How much frustration a ferromagnet on a six-coordinated tetragonal net survives, J = (J₁, −1, −1)

Spins 1/2 sit on an infinite six-coordinated tetragonal net. Its 3D cell has eight sites (A1 to A8), and A8(−1,1,1) is A8 shifted by (−1,1,1) cells. Each cell's 24 bonds form three symmetry classes:
class 1, J₁ > 0: A1–A8, A1–A8(−1,1,1), A2–A4, A2–A4(−1,−1,0), A3–A5, A3–A5(−1,−1,0), A6–A7, A6–A7(1,−1,−1) (making chains)
class 2, J₂ = −1: A1–A2, A1–A2(0,1,0), A3–A8, A3–A8(−1,0,0), A4–A7(1,0,0), A4–A7(0,0,1), A5–A6, A5–A6(0,1,1) (making chains)
class 3, J₃ = −1: A1–A7, A1–A7(0,0,1), A2–A3, A2–A3(0,0,1), A4–A5, A4–A5(0,0,1), A6–A8, A6–A8(0,0,−1) (making chains)
H = Σ J Sᵢ·Sⱼ counts each bond once, with ħ = 1. Bound J₁*, the largest J₁ at which the fully polarized state is a ground state.

Bounds, including the single magnon's threshold, are rounded outwards (lower ones down, upper ones up), and a tiny safety margin can shift even round values. Gaps and percentages come from the printed bounds, but the figure after “at least” is the exact difference, rounded down.

Let p₁, p₂, p₃ average the singlet projector Π = 1/4 − S·S by class. A cell's energy exceeds the polarized state's by −8J₁p₁ + 8p₂ + 8p₃. Three spins obey aΠ₁₂ + bΠ₂₃ ≥ Π₁₃/(1/a + 1/b) for a, b > 0, like conductances in series. The path A1–A2–A3–A8 spans a class-1 bond. Sharing each ferromagnetic coupling among that path's symmetry copies gives 1/2 to each of its two class-2 bonds and 1 to its one class-3 bond. So J₁* ≥ 1/(2 × 2 + 1) = 1/5.

To test a magnon, tilt the spins by small angles proportional to u = 0, 4, 5, −5, −4, 0, −3, 3 on A1, A2, A3, A4, A5, A6, A7, A8 in every cell. A bond's Π is then proportional to (Δu)², and by class Σ(Δu)² is 4 × 3² + 4 × 9² = 360, 4 × 2² + 4 × 4² = 80 and 4 × 1² + 4 × 3² = 40. So J₁* ≤ (80 + 40)/360 = 1/3 < 0.334.

Each of these optimized states lies below the polarized one for J₁ over its entry, by interval arithmetic.
state | J₁* ≤
eight unentangled spins, repeated by (1,0,0) (0,1,0) (0,0,1), with p₁ = 0.45 | 0.334
one 16-site cluster, repeated by (1,0,0) (0,2,1) (0,0,1), with p₁ = 0.49 | 0.320
one 16-site cluster joined by four 4-site gates, repeated by (1,0,0) (1,−1,−2) (0,1,0), with p₁ = 0.51 | 0.312
A search for compact bound states of two, three or four magnons found none that beats one magnon.

Spread the coefficients of −8J₁p₁ + 8p₂ + 8p₃ over a cluster to make an operator W, perhaps with added terms whose weights cancel over equivalent places. If W ≥ 0, then summing its symmetry copies shows that no state lies below the polarized one, so J₁* ≥ J₁. Here are six of 47 clusters tried with tuned weights, each the best trade-off of bound and simplicity in its size range, except V, picked as a weaker contrast:
I, a square: A1, A2, A3, A8
II, a square with four of its 16 neighbours: A1, A2, A3, A8, A4, A5, A6, A7(0,0,1)
III, a hexagon with four of its 20 neighbours: A1, A2, A4, A5, A6, A7, A3, A8, A4(0,0,−1), A7(0,0,1)
IV, a square with six of its 16 neighbours and two further sites: A1, A2, A3, A8, A4, A5, A6, A7(0,0,1), A7, A6(0,0,1), A4(0,0,−1), A5(0,0,1)
V, A1 with its six neighbours and six further sites: A1, A7, A7(0,0,1), A2, A2(0,1,0), A8, A8(−1,1,1), A3, A3(0,1,1), A4, A4(−1,0,0), A6(0,0,1), A6(−1,1,1)
VI, a hexagon with eight of its 20 neighbours: A1, A2, A3, A5, A4(0,0,−1), A7, A6, A8, A4, A2(0,0,−1), A1(0,0,−1), A7(0,0,1), A2(0,1,0), A4(−1,0,0)
The table has the best J₁ at which a search by Newton's method certified each, to 0.001, with the number of free weights in brackets.
cluster | sites | equal weights | tuned weights | added pair terms | added four-site terms | gap relative to 0.312 | seconds
I | 4 | 0.199 | none free | none free | none free | 36% | 0.1
II | 8 | 0.215 | 0.217 (4) | 0.217 (7) | 0.217 (25) | 30% | 1
III | 10 | 0.210 | 0.231 (5) | 0.232 (13) | not run | 26% | 2
IV | 12 | 0.219 | 0.239 (8) | 0.241 (21) | not run | 23% | 5
V | 13 | 0.123 | 0.199 (6) | 0.248 (16) | not run | 21% | 14
VI | 14 | 0.225 | 0.242 (10) | 0.249 (27) | not run | 20% | 31

At J₁ = 0.24, number the sites of VI from 1 to 14 and share out these weights evenly:
Π, class 1, total −1.92: −0.9 over 1–8, 6–7; −0.4 over 2–9, 5–10; −0.5 over 3–4; −0.12 over 13–14
Π, class 2, total 8: 2.7 over 1–2, 5–6; 0.7 over 1–13, 6–14; 3.6 over 3–8, 4–7; 1 over 9–12, 10–11
Π, class 3, total 8: 0.9 over 1–6; 1.6 over 1–12, 6–11; 3.1 over 2–3, 4–5; 0.6 over 3–10, 4–9; 1.8 over 7–8
Interval Cholesky factorization proves W ≥ 0.012 outside the polarized multiplet, where it vanishes, so J₁* ≥ 0.24. The table's 0.242 comes from a separate certificate at that J₁, with the weights tuned to seven decimals.

The best lower bound is the table's entry for VI with added pair terms, whose certificate isn't printed. So 0.249 ≤ J₁* ≤ 0.312. Cluster VI closes 44% of the distance from 0.2 to 0.312. The softest single magnon found would put the threshold at 0.334, which the state of one 16-site cluster joined by four 4-site gates proves too high by at least 0.021.